A two-dimensional acceptor with heavy–light hole mixing

In effective atomic units H = ½p² + 0.1[(p_x² − p_y²)σ_x + 2p_xp_yσ_y] − 2σ_z − 1/r, with Pauli matrices σ for the two hole subbands. Enclose E, the lowest level with F_z = L_z + σ_z = 1, in the 2D continuum.

Bounds are rounded outwards (lower ones down, upper ones up), and each ε up to which W ≥ 0 is proved is rounded down. Gaps and percentages come from the printed numbers.

The bands' inverse masses are 0.8 and 1.2. At p = 0 the states σ_z = 1, −1 have energies −2 and 2, so the lowest edge is E₀ = −2. The kinetic energy is ½p·Gp for a 4×4 matrix G, whose symmetric choice has eigenvalues 0.6, 1 (×2) and 1.4. The momenta commute, so 0.2iε_abσ_z can be added to G_ab for free, which makes them 0.8 (×3) and 1.6.

The kinetic energy is at least 0.4p², and the sector's lowest Coulomb level has n = 1/2, so E ≥ −1/(2·0.8·0.5²) − 2 ≥ −4.500. From above, the trial function e^(−λr) with n, m, spin = 1/2, 0, ↑ has ⟨H⟩ = 0.5λ² − 2λ − 2, and λ = 2 gives E ≤ −4.

To prove E ≥ ε, show that H − ε has no negative eigenvalue. For a share t of the kinetic energy, write H − ε = [t(p² + λ²)/2 − 1/r] + W. The bracket is diagonal in the Sturmians, which are Coulomb functions with the common exponent λ and ⟨1/r⟩ = 1. Its entries are tλn − 1, with n = radial nodes + |m| + ½, so only the first few are negative. W is a sum of squares ‖Xψ‖². Projecting each Xψ on a few Sturmians can only lower it, and leaves a finite matrix (Bazley–Fox).

Take t = 0.79, λ = 2.35 and ε = −4.182, so that W = ½p·(G − 0.79)p + diag(0.0006125, 4.0006125). Drop the last term, which is positive. Let c₁ to c₁₀ be ψ's coefficients on (n, m, spin) = (1/2, 0, ↑), (3/2, 0, ↑), (5/2, 0, ↑), (5/2, 2, ↓), (7/2, 0, ↑), (7/2, 2, ↓), (9/2, 0, ↑), (9/2, 2, ↓), (11/2, 0, ↑), (11/2, 2, ↓). The bracket is nonnegative on all others, and on these it gives
  −0.07175c₁² + 1.78475c₂² + 3.64125c₃² + 3.64125c₄² + 5.49775c₅² + 5.49775c₆² + 7.35425c₇² + 7.35425c₈² + 9.21075c₉² + 9.21075c₁₀².
Projected on n ≤ 9/2, the term in p·(G − t)p adds
  0.1152(c₁ + (6/7)c₂ − (5/14)c₃ − 2.083c₄ − (1/2)c₅ − (5√30/21)c₆ − (9/14)c₇ − (15√10/49)c₈ − (5/14)c₉ − 0.4929c₁₀)²
  + 0.2115(c₂ + (3/4)c₃ + (5√6/42)c₄ − (7/12)c₅ − (5√30/18)c₆ − (3/4)c₇ − (5√10/14)c₈ − (5/12)c₉ − 0.5751c₁₀)²
  + 0.2776(c₃ + (10√6/63)c₄ + (5/9)c₅ + 0.2898c₆ − c₇ − (10√10/21)c₈ − (5/9)c₉ − 0.7667c₁₀)²
  + 0.05683(c₄ + 0.4224c₆ − 0.06435c₈ − 0.03277c₁₀)²
  + 0.2742(c₅ + (2√30/21)c₆ − c₉ − (2√210/21)c₁₀)²
  + 0.06501(c₆ + 0.4589c₈ − 0.07756c₁₀)²
  + 0.06381(c₈ + (√21/7)c₁₀)²
  + 0.03413(c₁₀)².
The sum has the diagonal 0.0435, 2.08, 4.05, 4.26, 5.96, 6.36, 7.80, 8.44, 9.62, 10.1. Eliminating c₁₀ down to c₁ gives the pivots 10.1, 9.59, 8.40, 7.73, 6.33, 5.90, 4.24, 3.98, 2.02, 0.021. With no negative pivots, E ≥ −4.182.

Now every square is projected on n ≤ N + 1. The upper bound is Rayleigh–Ritz's on n ≤ N, with its own λ, and both are checked in interval arithmetic.
N | functions | λ | t | lower | upper | gap/binding | seconds, given λ
1/2 | 1 | 2.3 | 0.79 | −4.19 | −4.000 | 0.093 | 0.03
3/2 | 2 | 2.3 | 0.79 | −4.111 | −4.000 | 0.054 | 0.02
5/2 | 4 | 2.3 | 0.78 | −4.085 | −4.032 | 0.026 | 0.02
9/2 | 8 | 2.3 | 0.77 | −4.065 | −4.0417 | 0.011 | 0.02
13/2 | 12 | 2.3 | 0.77 | −4.056 | −4.0432 | 0.0063 | 0.02
19/2 | 18 | 2.3 | 0.77 | −4.0505 | −4.04381 | 0.0033 | 0.03
27/2 | 26 | 2.3 | 0.77 | −4.0476 | −4.04397 | 0.0018 | 0.03
39/2 | 38 | 2.3 | 0.77 | −4.0459 | −4.04404 | 9.1e-4 | 0.04
55/2 | 54 | 2.3 | 0.77 | −4.04503 | −4.04405 | 4.8e-4 | 0.03
79/2 | 78 | 2.3 | 0.77 | −4.04456 | −4.04406 | 2.4e-4 | 0.06
111/2 | 110 | 2.3 | 0.77 | −4.04432 | −4.04406 | 1.3e-4 | 0.07
159/2 | 158 | 2.3 | 0.77 | −4.04420 | −4.04406 | 6.8e-5 | 0.2
The binding energy obeys 2.04406 ≤ E₀ − E ≤ 2.04420, and relative gaps use its lower end. The earlier lower bounds fall short of the best upper one by 22% (heaviest mass) and 6.7% (the worked projection).

At N = 159/2 and λ = 2.3, a small t leaves more Sturmians with tλn < 1, and a large t makes W ≥ 0 fail sooner:
t | 1/(tλ) | W ≥ 0 is proved up to ε = | lower
0.08 | 5.43 | −2.212 | −4.0505
0.2 | 2.17 | −2.529 | −4.0461
0.4 | 1.09 | −3.058 | −4.04480
0.77 | 0.565 | −4.037 | −4.04420
0.78 | 0.557 | −4.0631 | −4.0632

The best Ritz function's moments (uncertified), with the first trial's in brackets, are ⟨1/r⟩ ≈ 4.11 (4.00), ⟨r⟩ ≈ 0.489 (0.500), ⟨p²⟩ ≈ 4.30 (4.00) and ⟨σ_z⟩ ≈ 0.994 (1.00). The weights of abs(m) = 0 and 2 are 0.9968 and 0.0032.

Other levels, bounded the same way:
sector | level | lower | upper | level − E ≥ | ≤
F_z = 0 | 1 | −2.2235 | −2.2234 | 1.8205 | 1.8208
F_z = 2 | 1 | −2.2234 | −2.2233 | 1.8206 | 1.8209
F_z = −1 | 1 | −2.0803 | −2.0802 | 1.9637 | 1.9640

The sector's lowest level of H + gσ_z is concave in g, and its slope is the mean ⟨σ_z⟩. So the chords between lower bounds at ±g and E ≤ −4.04406 enclose that mean.
g | lower at g | lower at −g | mean ≥ | ≤
0.6 | −3.44860 | −4.64073 | 0.9924 | 0.9945
0.06 | −3.98459 | −4.10381 | 0.9911 | 0.9959
0.006 | −4.03824 | −4.05016 | 0.970 | 1.017